BC¹⁰⁺ at a bond length of 2.5, lowest δ state: bounding the mean distance from the nucleus of charge 6 from both sides by a moment bootstrap

An electron moves around two fixed nuclei on the z axis: A, of charge 6, at z = −1.25, and B, of charge 5, at z = 1.25. Its distances are a from A and b from B. E is the lowest level with angular momentum 2 about the z axis. In atomic units, without the constant Coulomb energy between A and B,
  H = −∇²/2 + V, with V = −6/a − 5/b.
Take it as known from a trial state that E ≤ −3.92685. The trial state's other means are not bounds, however. The task is to bound the mean distance from the nucleus of charge 6 in the exact state, without a basis set.

The configurations are |a − b| ≤ 2.5 ≤ a + b. Let c = (a² + b² − 6.25)/(2ab), the cosine of the angle between the directions to A and B. The lowest state is unique and has no nodes beyond those that its symmetry forces, so it is χ times a function of a and b, where χ = (x + iy)². As ∇²χ = 0, ∇²(χf) = χΔf, where Δf = ∇²f + 2∇χ·∇f/χ. Then
  |∇a|² = 1, |∇b|² = 1, ∇a·∇b = c, Δa = 6/a, Δb = 6/b.
The quantity to bound is the mean of O = a. In the trial state, which comes from a large variational calculation, this mean is about 1.82 (computed).

Let ψ be the lowest state, ⟨X⟩ the mean of X with weight |ψ|², and g = ∇ ln(ψ/χ). For any function f, ⟨f(H − E)⟩ = 0, which after integrating by parts reads
  ⟨f|g|²/2 + f(V − E) − Δf/4⟩ = 0.
For any vector field Y, integrating by parts gives
  ⟨Y·g + div Y/2⟩ = 0,
where div includes the weight |χ|², so that div(h∇v) = ∇h·∇v + hΔv. Here Y and ∇f must stay bounded near the charges, have no jumps, and grow at most like a power, so that no boundary term is left. The bootstrap keeps a few of these identities, forgets that they come from a wave function, and allows any probability distribution of the configuration and of g that satisfies them. The bound is the most extreme mean of any allowed distribution. An identity that this distribution already satisfies can't improve it alone. One that it violates may not either, if other distributions tie with it. To prove a bound, add the identities with multipliers, so that f and Y become sums. Completing the square in g gives
  ⟨f(V − E) − Δf/4 + div Y/2 − |Y|²/(2f)⟩ ≤ 0, provided that f ≥ 0.
As f ≥ 0, this stays true with E raised to −3.92685. Call the function in these brackets U. Then if O + U ≥ C everywhere, ⟨O⟩ ≥ C, and if O − U ≤ C everywhere, ⟨O⟩ ≤ C. “Proved” means that this was verified rigorously for all configurations by Bernstein subdivision. Proved bounds are rounded outwards. Limits are for ε → 0⁺, and a vanishing probability can still add to a mean that is large there. The distributions are rounded, so they meet even the kept identities only to within about 3% of their terms.

Each round scans a list of 26 simple identities for single additions, taking each f with its matching Y. It also looks for groups, by adding all the identities up to some degree and, if they gain, dropping the least useful in turn. It sets aside additions that gain too little, are numerically doubtful, or would bring more than 6 new identities or 14 in all. Of the rest it keeps the one with the largest estimate of ln(old gap/new gap)/(n + 1), even if another has a better bound. Here n is the number of identities added, and the gap is to the trial state's mean of O. Any other additions shown are picked afterwards, and only if their bounds are worse and don't nearly tie. The tests on the distributions also come afterwards, and play no part in the choice.

First the lower bound. Start with (1), (2) and (3):
  (1) f = 1: ⟨|g|²⟩/2 − 6⟨1/a⟩ − 5⟨1/b⟩ − E = 0.
  (2) Y = ∇a: ⟨∇a·g⟩ + 3⟨1/a⟩ = 0.
  (3) Y = ∇b: ⟨∇b·g⟩ + 3⟨1/b⟩ = 0.
With f = 0.036 and Y = 0.16∇a + 0.06∇b, ⟨O⟩ ≥ 0.49 is proved.
The allowed distribution with the smallest ⟨O⟩ is about this one (computed), which no wave function has:
  probability 1 at a = 0.5, b = 3 (on the axis, on the side of A), with g = −4.44∇a − 1.67∇b
  probability 1.7ε at a = 2.5 + ε, b = ε (at B), with g = −4.44∇a − 1.67∇b

Round 1. Some of the candidate identities, tested on this distribution with E = −3.92685:
  (4) f = ab: ⟨ab|g|²⟩/2 − 3⟨a/b⟩/2 − 3⟨b/a⟩/2 − 5⟨a⟩ − 6⟨b⟩ − ⟨c⟩/2 − E⟨ab⟩ = 0.
    Here the left side is 28.0 − 6.6 − 9.0 − 2.5 − 18.0 − 0.5 + 5.9 ≈ −2.7.
  (5) Y = ab∇a: ⟨ab∇a·g⟩ + 7⟨b⟩/2 + ⟨ac⟩/2 = 0.
    Here the left side is −9.2 + 10.5 + 0.3 ≈ 1.6.
  (6) Y = ab∇b: ⟨ab∇b·g⟩ + 7⟨a⟩/2 + ⟨bc⟩/2 = 0.
    Here the left side is −9.17 + 1.75 + 1.50 ≈ −5.92.
  (7) f = b: ⟨b|g|²⟩/2 − 3⟨1/b⟩/2 − 5 − 6⟨b/a⟩ − E⟨b⟩ = 0.
    Here the left side is 56.0 − 3.1 − 5.0 − 36.0 + 11.8 ≈ 23.7.
  (8) Y = b∇a: ⟨b∇a·g⟩ + 3⟨b/a⟩ + ⟨c⟩/2 = 0.
    Here the left side is −18.3 + 18.0 + 0.5 ≈ 0.2.
  (9) f = a: ⟨a|g|²⟩/2 − 3⟨1/a⟩/2 − 6 − 5⟨a/b⟩ − E⟨a⟩ = 0.
    Here the left side is 9.3 − 3.0 − 6.0 − 22.1 + 2.0 ≈ −19.8.
  (10) Y = a∇a: ⟨a∇a·g⟩ + 7/2 = 0.
    Here the left side is −3.06 + 3.50 ≈ 0.44.
  (11) Y = a∇b: ⟨a∇b·g⟩ + 3⟨a/b⟩ + ⟨c⟩/2 = 0.
    Here the left side is −3.1 + 13.3 + 0.5 ≈ 10.7.
Adding identities to those kept so far would give (computed):
  (4), (5) and (6): ⟨O⟩ ≥ 0.94
  (7) and (8): ⟨O⟩ ≥ 1.48
  (9), (10) and (11): ⟨O⟩ ≥ 1.04
Keep (7) and (8). Leaving one of them out would give, for example (computed):
  (7) alone: ⟨O⟩ ≥ 0.74
With f = 0.2 + 0.9b and Y = (2.4b − 0.8)∇a + 1.67∇b, ⟨O⟩ ≥ 1.47 is proved.
The allowed distribution with the smallest ⟨O⟩ is about this one (computed), which no wave function has:
  probability 0.66 at a = 1.22, b = 2.89 (on the side of A), with g = −2.19∇a − 0.6∇b
  probability 0.29 at a = 2, b = 1.5 (on the side of B), with g = −1.81∇a − 1.08∇b
  probability 0.05 at a = 1.8, b = 0.7 (between A and B, on the side of B), with g = −1.06∇a − 2.01∇b

Round 2. Some of the candidate identities, tested on this distribution with E = −3.92685:
  (11) as above.
    Here the left side is −2.09 + 2.38 + 0.14 ≈ 0.43.
  (10) as above.
    Here the left side is −2.97 + 3.50 ≈ 0.53.
  (12) Y = b∇b: ⟨b∇b·g⟩ + 7/2 = 0.
    Here the left side is −3.77 + 3.50 ≈ −0.27.
  (9) as above.
    Here the left side is 3.94 − 1.07 − 6.00 − 3.97 + 5.79 ≈ −1.31.
Adding identities to those kept so far would give (computed):
  (11): ⟨O⟩ ≥ 1.53
  (10): ⟨O⟩ ≥ 1.53
  (9), (10) and (11): ⟨O⟩ ≥ 1.59
  (9), (10) and (12): ⟨O⟩ ≥ 1.63
Keep (9), (10) and (12). Leaving one of them out would give, for example (computed):
  (10) and (12) alone: ⟨O⟩ ≥ 1.54
  (9) and (12) alone: ⟨O⟩ ≥ 1.57
With f = 1.65 − 0.38a + 0.91b and Y = (1 − 0.7a + 2.7b)∇a + (2.8 − 0.2b)∇b, ⟨O⟩ ≥ 1.622 is proved.
The allowed distribution with the smallest ⟨O⟩ is about this one (computed), which no wave function has:
  probability 0.666 at a = 1.21, b = 2.69 (on the side of A), with g = −2.04∇a − 0.622∇b
  probability 0.29 at a = 2.14, b = 1.61 (on the side of B), with g = −1.67∇a − 1.08∇b
  probability 0.022 at a = 1.75, b = 0.75 (between A and B, on the side of B), with g = −1.08∇a − 1.59∇b
  probability 0.022 at a = 5.2, b = 2.7 (on the axis, on the side of B), with g = −2.18∇a − 1.06∇b
  probability 0.054ε at a = 1/ε, b = 1/ε + 2.5 (far away, on the axis, on the side of A), with g = −3.77∇a + 0.38∇b

Round 3. Some of the candidate identities, tested on this distribution with E = −3.92685:
  (13) f = a²: ⟨a²|g|²⟩/2 − 7/2 − 5⟨a²/b⟩ − 6⟨a⟩ − E⟨a²⟩ = 0.
    Here the left side tends to +∞.
  (14) Y = a²∇b: ⟨a²∇b·g⟩ + 3⟨a²/b⟩ + ⟨ac⟩ = 0.
    Here the left side tends to −∞.
  (15) f = b²: ⟨b²|g|²⟩/2 − 7/2 − 6⟨b²/a⟩ − 5⟨b⟩ − E⟨b²⟩ = 0.
    Here the left side tends to +∞.
  (16) Y = b²∇a: ⟨b²∇a·g⟩ + 3⟨b²/a⟩ + ⟨bc⟩ = 0.
    Here the left side tends to −∞.
  (17) Y = b²∇b: ⟨b²∇b·g⟩ + 4⟨b⟩ = 0.
    Here the left side tends to −∞.
  (11) as above.
    Here the left side is −2.50 + 2.34 + 0.14 ≈ −0.02.
  (4) as above.
    Here the left side tends to +∞.
  (5) as above.
    Here the left side tends to −∞.
  (6) as above.
    Here the left side tends to −∞.
  (18) Y = a²∇a: ⟨a²∇a·g⟩ + 4⟨a⟩ = 0.
    Here the left side tends to −∞.
Adding identities to those kept so far would give (computed):
  (15), (16) and (17): ⟨O⟩ ≥ 1.671
  (11): no gain (meaning under about 1% of what is left to gain)
  (4), (5) and (6): ⟨O⟩ ≥ 1.679
  (13), (14) and (18): ⟨O⟩ ≥ 1.715
Keep (13), (14) and (18). Leaving one of them out would give, for example (computed):
  (13) and (14) alone: ⟨O⟩ ≥ 1.685
With f = 5.16 − 2.09a + 0.59b + 0.25a² and Y = (7.37 − 4a + 2b + 0.5a²)∇a + (3.69 − 0.4b − 0.006a²)∇b, ⟨O⟩ ≥ 1.709 is proved.
The allowed distribution with the smallest ⟨O⟩ is about this one (computed), which no wave function has:
  probability 0.686 at a = 1.52, b = 2.51 (on the side of A), with g = −1.85∇a − 0.661∇b
  probability 0.15 at a = 2.59, b = 3.24 (on the side of A), with g = −2.05∇a − 0.706∇b
  probability 0.11 at a = 1.9, b = 1 (on the side of B), with g = −1.33∇a − 1.22∇b
  probability 0.04 at a = 0.4, b = 2.9 (on the axis, on the side of A), with g = −1.92∇a − 0.42∇b
  probability 0.014 at a = 4.2, b = 1.7 (on the axis, on the side of B), with g = −1.55∇a − 1.62∇b

Round 4. Some of the candidate identities, tested on this distribution with E = −3.92685:
  (17) as above.
    Here the left side is −9.54 + 9.83 ≈ 0.29.
  (5) as above.
    Here the left side is −9.13 + 8.60 + 0.28 ≈ −0.25.
  (11) as above.
    Here the left side is −2.44 + 2.35 + 0.16 ≈ 0.07.
Adding identities to those kept so far would give (computed):
  (17): ⟨O⟩ ≥ 1.719
  (5): ⟨O⟩ ≥ 1.727
  (11): ⟨O⟩ ≥ 1.737
Keep (11). With f = 4.87 − 1.7a + 0.64b + 0.1a² and Y = (7.45 − 3.7a + 2b + 0.3a²)∇a + (2.73 + a − 0.3b − 0.3a²)∇b, ⟨O⟩ ≥ 1.733 is proved.

Now the upper bound. Start with (1), (2) and (3).
No bound is found with these alone, so the search first adds (9) and (11).
With f = 0.408a and Y = 0.24∇a + (0.7a − 0.05)∇b, ⟨O⟩ ≤ 2.4 is proved.
The allowed distribution with the largest ⟨O⟩ is about this one (computed), which no wave function has:
  probability 0.991 at a = 2, b = 4.5 (on the axis, on the side of A), with g = −0.29∇a − 1.65∇b
  probability 0.005 at a = 0.075, b = 2.425 (between A and B, on the side of A), with g = −7.84∇a − 0.082∇b
  probability 0.004 at a = 0.035, b = 2.465 (between A and B, on the side of A), with g = −16.8∇a + 1.8∇b
  probability 0.41ε at a = 1/ε, b = 1/ε + 2.5 (far away, on the axis, on the side of A), with g = −1.72∇b
  probability 0.37ε at a = 2.5 + ε, b = ε (at B), with g = −0.24∇a − 1.67∇b

Round 1. Some of the candidate identities, tested on this distribution with E = −3.92685:
  (12) as above.
    Here the left side is −9.08 + 3.50 ≈ −5.58.
  (13) as above.
    Here the left side tends to +∞.
  (18) as above.
    Here the left side tends to −∞.
  (14) as above.
    Here the left side tends to −∞.
  (8) as above.
    Here the left side is −9.63 + 8.02 + 0.49 ≈ −1.12.
Adding identities to those kept so far would give (computed):
  (12): ⟨O⟩ ≤ 2.23
  (13), (14) and (18): ⟨O⟩ ≤ 2.37
  (8) and (12): ⟨O⟩ ≤ 2.09
  (8): ⟨O⟩ ≤ 2.37
Keep (8) and (12). With f = 0.58 + 0.71a and Y = (0.9 + 0.6b)∇a + (0.8 + 1.4a − 0.5b)∇b, ⟨O⟩ ≤ 2.1 is proved.
The allowed distribution with the largest ⟨O⟩ is about this one (computed), which no wave function has:
  probability 0.685 at a = 1.5, b = 2.17 (on the side of A), with g = −1.34∇a − 1.1∇b
  probability 0.24 at a = 3.46, b = 1.36 (on the side of B), with g = −0.565∇a − 1.63∇b
  probability 0.075 at a = 3.1, b = 5.6 (on the axis, on the side of A), with g = −1.53∇a − 0.841∇b

Round 2. Some of the candidate identities, tested on this distribution with E = −3.92685:
  (13) as above.
    Here the left side is 11.0 − 3.5 − 14.8 − 12.5 + 20.2 ≈ 0.4.
  (18) as above.
    Here the left side is −9.35 + 8.36 ≈ −0.99.
  (4) as above.
    Here the left side is 9.9 − 1.7 − 1.8 − 10.5 − 13.4 − 0.2 + 18.3 ≈ 0.6.
  (5) as above.
    Here the left side is −8.46 + 7.81 + 0.51 ≈ −0.14.
  (6) as above.
    Here the left side is −8.22 + 7.32 + 0.42 ≈ −0.48.
  (14) as above.
    Here the left side is −9.62 + 8.85 + 1.01 ≈ 0.24.
  (7) as above.
    Here the left side is 4.38 − 0.76 − 5.00 − 7.32 + 8.77 ≈ 0.07.
  (10) as above.
    Here the left side is −3.61 + 3.50 ≈ −0.11.
  (15) as above.
    Here the left side is 13.0 − 3.5 − 18.2 − 11.2 + 23.6 ≈ 3.7.
  (16) as above.
    Here the left side is −11.1 + 9.1 + 0.8 ≈ −1.2.
  (17) as above.
    Here the left side is −10.5 + 8.9 ≈ −1.6.
Adding identities to those kept so far would give (computed):
  (4), (5) and (6): ⟨O⟩ ≤ 2.075
  (7): ⟨O⟩ ≤ 2.077
  (13), (14) and (18): ⟨O⟩ ≤ 1.996
  (10): ⟨O⟩ ≤ 2.072
  (15), (16) and (17): ⟨O⟩ ≤ 2.069
Keep (13), (14) and (18). Leaving one of them out would give, for example (computed):
  (13) and (18) alone: ⟨O⟩ ≤ 2.078
  (13) and (14) alone: ⟨O⟩ ≤ 1.999
With f = 1.609 − 0.009a + 0.25a² and Y = (2.59 + 0.25b + 0.04a²)∇a + (1.28 + 0.1a − 0.4b + 0.6a²)∇b, ⟨O⟩ ≤ 2.001 is proved.
The allowed distribution with the largest ⟨O⟩ is about this one (computed), which no wave function has:
  probability 0.577 at a = 1.42, b = 2.33 (on the side of A), with g = −1.55∇a − 0.809∇b
  probability 0.28 at a = 2.81, b = 1.32 (on the side of B), with g = −0.91∇a − 1.62∇b
  probability 0.079 at a = 2.11, b = 2.65 (on the side of A), with g = −1.27∇a − 1.15∇b
  probability 0.064 at a = 3.3, b = 5.8 (on the axis, on the side of A), with g = −1.04∇a − 1.35∇b
  probability 0.015ε at a = ε, b = 2.5 + ε (at A), with g = −2∇a − 0.17∇b

Round 3. Some of the candidate identities, tested on this distribution with E = −3.92685:
  (4) as above.
    Here the left side is 10.3 − 1.6 − 2.0 − 9.9 − 13.8 − 0.2 + 18.1 ≈ 0.9.
  (6) as above.
    Here the left side is −7.89 + 6.94 + 0.44 ≈ −0.51.
  (17) as above.
    Here the left side is −10.5 + 9.2 ≈ −1.3.
  (10) as above.
    Here the left side is −3.49 + 3.50 ≈ 0.01.
  (5) as above.
    Here the left side is −8.68 + 8.03 + 0.40 ≈ −0.25.
Adding identities to those kept so far would give (computed):
  (17): ⟨O⟩ ≤ 1.973
  (10): ⟨O⟩ ≤ 1.993
  (4), (5) and (6): ⟨O⟩ ≤ 1.898
Keep (4), (5) and (6). Leaving one of them out would give, for example (computed):
  (4) and (6) alone: ⟨O⟩ ≤ 1.941
  (4) and (5) alone: ⟨O⟩ ≤ 1.967
With f = 2.12 + 1.096a + 0.146a² − 0.107ab and Y = (4.73 − 0.02b − 0.12a² + 0.5ab)∇a + (0.14 + 2.7a + 0.25b + 0.5a² − 0.8ab)∇b, ⟨O⟩ ≤ 1.903 is proved.
One more round was tried, but did not end in a better proved bound.

Together, 1.733 ≤ ⟨O⟩ ≤ 1.903.